Sharing the kinetic energy among the terms of the potential 4r^(3/2) + r² + r³

In the continuum in three dimensions, H = −∇² + V(r) (ħ = 1, mass ½), with V(r) = 4r^(3/2) + r² + r³. Bound the lowest level E for ℓ = 1, ℓ = 3 and ℓ = 5 by splitting H into three one-term problems. Errors, in brackets, are relative to the kinetic energy.

Bounds are rounded outwards (lower ones down, upper ones up), and the scaled levels ε are rounded down. Errors come from the printed numbers.

Give each term a share x of T = −∇². The lowest level of a sum is at least the sum of the lowest levels, which by scaling are 4^(4/7) x^(3/7) ε for 4r^(3/2), √x ε for r² and x^(3/5) ε for r³. Each ε is the level for coefficients of unit size. It depends on λ, where the centrifugal term is (λ² − ¼)/r². For r², ε = 2 + 2λ. Validated node counts bound ε from below in the other cases. The best shares make ⟨T⟩ equal in the pieces' own ground states. Next, λ²/r² can have its own shares y, so that a piece's kinetic part is proportional to x(−d²/dr² − 1/(4r²)) + yλ²/r², and its own λ is λ√(y/x). The best y make the pieces agree on ⟨1/r²⟩ too. Moments are uncertified, as is a piece's slack, which is its energy in the true state minus its lowest level. Errors are measured from the middle of the true level's interval.

For ℓ = 1, λ = 1.5, and the true level has 12.232616 < E < 12.232617, ⟨T⟩ ≈ 5.92 and ⟨1/r²⟩ ≈ 1.58. With ε = 4.25082, 5 and 6.19185, equal shares give 5.862 + 2.887 + 3.203, or E ≥ 11.95 (4.8%), and ⟨T⟩ ≈ 7.54, 4.33 and 5.77. Shares 0.509, 0.179 and 0.312 give 7.0277 + 2.1154 + 3.0783, or E ≥ 12.221 (0.20%), with ⟨T⟩ ≈ 5.92, 5.91 and 5.92, and ⟨1/r²⟩ ≈ 1.62, 1.58 and 1.52. With both kinds of share:
term | x | y | own λ | ε | level | ⟨1/r²⟩ | share of slack
4r^(3/2) | 0.47 | 0.533 | 1.5974 | 4.39568 | 7.02313 | 1.58 | 41%
r² | 0.18 | 0.178 | 1.4916 | 4.98328 | 2.11423 | 1.58 | 1%
r³ | 0.35 | 0.289 | 1.3630 | 5.80217 | 3.09052 | 1.58 | 58%
This sums to E ≥ 12.2278 (0.081%), so y removes 59% of the error. The radial function r exp(−½(r/b)²) has ⟨H⟩ ≈ 2.5/b² + 7.670743b^(3/2) + 2.5b² + 4.51352b³. At b = 0.65 that is 5.917160 + 4.019828 + 1.056250 + 1.239525, so E ≤ 12.23277 (0.0026%).

For ℓ = 3, λ = 3.5, and the true level has 21.728574 < E < 21.728575, ⟨T⟩ ≈ 10.8 and ⟨1/r²⟩ ≈ 0.682. With ε = 7.10007, 9 and 12.2734, equal shares give 9.791 + 5.196 + 6.349, or E ≥ 21.33 (3.7%), and ⟨T⟩ ≈ 12.6, 7.79 and 11.4. Shares 0.438, 0.175 and 0.387 give 11.0063 + 3.7650 + 6.9437, or E ≥ 21.715 (0.13%), with ⟨T⟩ ≈ 10.8, 10.8 and 10.8, and ⟨1/r²⟩ ≈ 0.693, 0.683 and 0.668. With both kinds of share:
term | x | y | own λ | ε | level | ⟨1/r²⟩
4r^(3/2) | 0.39 | 0.452 | 3.7679 | 7.46585 | 11.01173 | 0.682
r² | 0.17 | 0.176 | 3.5612 | 9.12245 | 3.76128 | 0.681
r³ | 0.44 | 0.372 | 3.2182 | 11.378 | 6.95244 | 0.681
This sums to E ≥ 21.7254 (0.029%), so y removes 77% of the error. The radial function r³ exp(−½(r/b)²) has ⟨H⟩ ≈ 4.5/b² + 12.108815b^(3/2) + 4.5b² + 10.31661b³. At b = 0.646 that is 10.783195 + 6.287101 + 1.877922 + 2.781215, so E ≤ 21.72944 (0.0080%).

For ℓ = 5, λ = 5.5, and the true level has 31.33796 < E < 31.33797, ⟨T⟩ ≈ 15.8 and ⟨1/r²⟩ ≈ 0.440. With ε = 9.76623, 13 and 18.9161, equal shares give 13.467 + 7.506 + 9.785, or E ≥ 30.75 (3.7%), and ⟨T⟩ ≈ 17.3, 11.3 and 17.6. Shares 0.392, 0.17 and 0.438 give 14.4363 + 5.3600 + 11.5270, or E ≥ 31.323 (0.095%), with ⟨T⟩ ≈ 15.8, 15.8 and 15.8, and ⟨1/r²⟩ ≈ 0.446, 0.441 and 0.434. With both kinds of share:
term | x | y | own λ | ε | level | ⟨1/r²⟩
4r^(3/2) | 0.34 | 0.402 | 5.9805 | 10.3877 | 14.44638 | 0.440
r² | 0.16 | 0.171 | 5.6859 | 13.3718 | 5.34872 | 0.440
r³ | 0.5 | 0.427 | 5.0827 | 17.4921 | 11.54048 | 0.440
This sums to E ≥ 31.3355 (0.016%), so y removes 84% of the error. The radial function r⁵ exp(−½(r/b)^2.1) has ⟨H⟩ ≈ 7.47313/b² + 14.47128b^(3/2) + 5.6555b² + 14.174b³. At b = 0.688 that is 15.78795 + 8.25828 + 2.67700 + 4.61591, so E ≤ 31.3392 (0.0078%).